Ground state of a quantum tree with eight Dirichlet ends

The wires are AB, AC, BE, CD, DG, EF, GH, GJ, HI, HK, IL, JM, KN, AO, BO, CO, DO, EO, IO, JO, KO of length 1. On each, the Hamiltonian is −d²/dx². At an end marked O, ψ = 0. At the vertices A to N, ψ is continuous and its outgoing slopes add up to zero. Bound the lowest level λ₁.

Bounds are rounded outwards (lower ones down, upper ones up), and the tabulated energies are rounded up. Gaps come from the printed bounds.

The total length is 21, and cutting EF, IL, JM or KN would isolate a part from O, so rearrangement onto an interval with one free end gives λ₁ ≥ π²/1764 ≥ 0.00559.

The torsion function w solves −w″ = 1. Its vertex values, named after the vertices, obey Σ(own − neighbour's)/ℓ = Σℓ/2, summed over a vertex's wires, of lengths ℓ:

6A − 2B − 2C = 3
−2A + 6B − 2E = 3
−2A + 6C − 2D = 3
−2C + 6D − 2G = 3
−2B + 6E − 2F = 3
−2E + 2F = 1
−2D + 6G − 2H − 2J = 3
−2G + 6H − 2I − 2K = 3
−2H + 6I − 2L = 3
−2G + 6J − 2M = 3
−2H + 6K − 2N = 3
−2I + 2L = 1
−2J + 2M = 1
−2K + 2N = 1

So (A, B, C, D, E, F, G, H, I, J, K, L, M, N) = (420, 424, 452, 552, 468, 596, 820, 858, 685, 666, 685, 813, 794, 813)/256.

wire | ℓ | w, with x from the first end | maximum | ∫w | ∫w²
AB | 1 | 105/64 + 33x/64 − x²/2 | 1.774 at x = 33/64 | 1.7318 | 3.00
AC | 1 | 105/64 + 5x/8 − x²/2 | 1.836 at x = 5/8 | 1.7865 | 3.19
BE | 1 | 53/32 + 43x/64 − x²/2 | 1.882 at x = 43/64 | 1.8255 | 3.34
CD | 1 | 113/64 + 57x/64 − x²/2 | 2.162 at x = 57/64 | 2.0443 | 4.19
DG | 1 | 69/32 + 99x/64 − x²/2 | 3.203 at G | 2.7630 | 7.73
EF | 1 | 117/64 + x − x²/2 | 2.328 at F | 2.1615 | 4.69
GH | 1 | 205/64 + 83x/128 − x²/2 | 3.413 at x = 83/128 | 3.3607 | 11.30
GJ | 1 | 205/64 − 13x/128 − x²/2 | 3.203 at G | 2.9857 | 8.95
HI | 1 | 429/128 − 45x/256 − x²/2 | 3.352 at H | 3.0970 | 9.63
HK | 1 | 429/128 − 45x/256 − x²/2 | 3.352 at H | 3.0970 | 9.63
IL | 1 | 685/256 + x − x²/2 | 3.176 at L | 3.0091 | 9.08
JM | 1 | 333/128 + x − x²/2 | 3.102 at M | 2.9349 | 8.64
KN | 1 | 685/256 + x − x²/2 | 3.176 at N | 3.0091 | 9.08
AO | 1 | 105/64 − 73x/64 − x²/2 | 1.641 at A | 0.9036 | 1.04
BO | 1 | 53/32 − 37x/32 − x²/2 | 53/32 at B | 0.9115 | 1.06
CO | 1 | 113/64 − 81x/64 − x²/2 | 1.766 at C | 0.9661 | 1.19
DO | 1 | 69/32 − 53x/32 − x²/2 | 69/32 at D | 1.1615 | 1.74
EO | 1 | 117/64 − 85x/64 − x²/2 | 1.828 at E | 0.9974 | 1.27
IO | 1 | 685/256 − 557x/256 − x²/2 | 2.676 at I | 1.4212 | 2.62
JO | 1 | 333/128 − 269x/128 − x²/2 | 2.602 at J | 1.3841 | 2.48
KO | 1 | 685/256 − 557x/256 − x²/2 | 2.676 at K | 1.4212 | 2.62

For a positive function, the least value of −w″/w is a lower bound (Barta), so λ₁ ≥ 1/max w ≥ 0.2929. As a trial state, w gives λ₁ ≤ ∫w/∫w² ≈ 42.973/106.47, at most 0.4037.

Grounding one more vertex (ψ = 0 there) gives a lowest level of at most λ₂. The new torsion function peaks at 3.330 for A, 3.381 for B, 3.190 for C, 93/32 for D, 3.400 for E, 3.407 for F, 19/8 for G, 67/29 for H, 2.790 for I, 2.869 for J, 2.790 for K, 2.959 for L, 3.064 for M and 2.959 for N. With H grounded it has A = 45/29, B = 47/29, C = 89/58, D = 45/29, E = 105/58, F = 67/29, G = 47/29, I = 1, J = 105/58, K = 1, L = 3/2, M = 67/29, N = 3/2 and peaks at F and at M, so Barta gives λ₂ ≥ 0.432.

The energy of w is 42.973/106.47 ≈ 0.40362, and its variance is 21/106.47 − 0.40362² ≈ 0.03433. Temple's bound is 0.40362 − 0.03433/(0.432 − 0.40362), which leaves nothing. Each further step solves −v″ = w and replaces w by v. The table gives its energy and variance, and Temple's bound both with λ₂ ≥ 0.432 and with λ₂ ≥ 0.619, which an exact count of levels proves.

step | upper | variance | lower, with 0.432 | with 0.619 | smaller gap/upper | time so far
1 | 0.4037 | 0.03433 | no bound | 0.2442 | 40% | <1 ms
2 | 0.37867 | 0.003215 | 0.3183 | 0.3652 | 3.6% | 3 ms
3 | 0.3709 | 0.00107 | 0.3533 | 0.3665 | 1.2% | 6 ms
4 | 0.36817 | 0.00037 | 0.3623 | 0.3666 | 0.43% | 10 ms

With the bound on λ₂ at 1.68 times the last energy, this converges slowly. On a wire of length ℓ, a solution of energy k² is fixed by its end values, which allows an exact count. The number of levels below k² is Σ⌊kℓ/π⌋ plus the number of negative Gaussian pivots of the vertex matrix with diagonal Σ cot kℓ and off-diagonals −1/sin kℓ.

Here every kℓ is below π, so only the pivots count.

k | pivots, A to N | count
0.6055 | 4.33, 3.62, 3.48, 3.45, 3.44, 0.547, 3.43, 3.43, 3.43, 3.14, 3.09, 0.446, 0.350, 0.00091 | 0
0.6056 | 4.33, 3.62, 3.48, 3.45, 3.44, 0.547, 3.43, 3.43, 3.43, 3.14, 3.09, 0.446, 0.350, −0.00057 | 1

The count alone gives 0.36663 ≤ λ₁ ≤ 0.36676.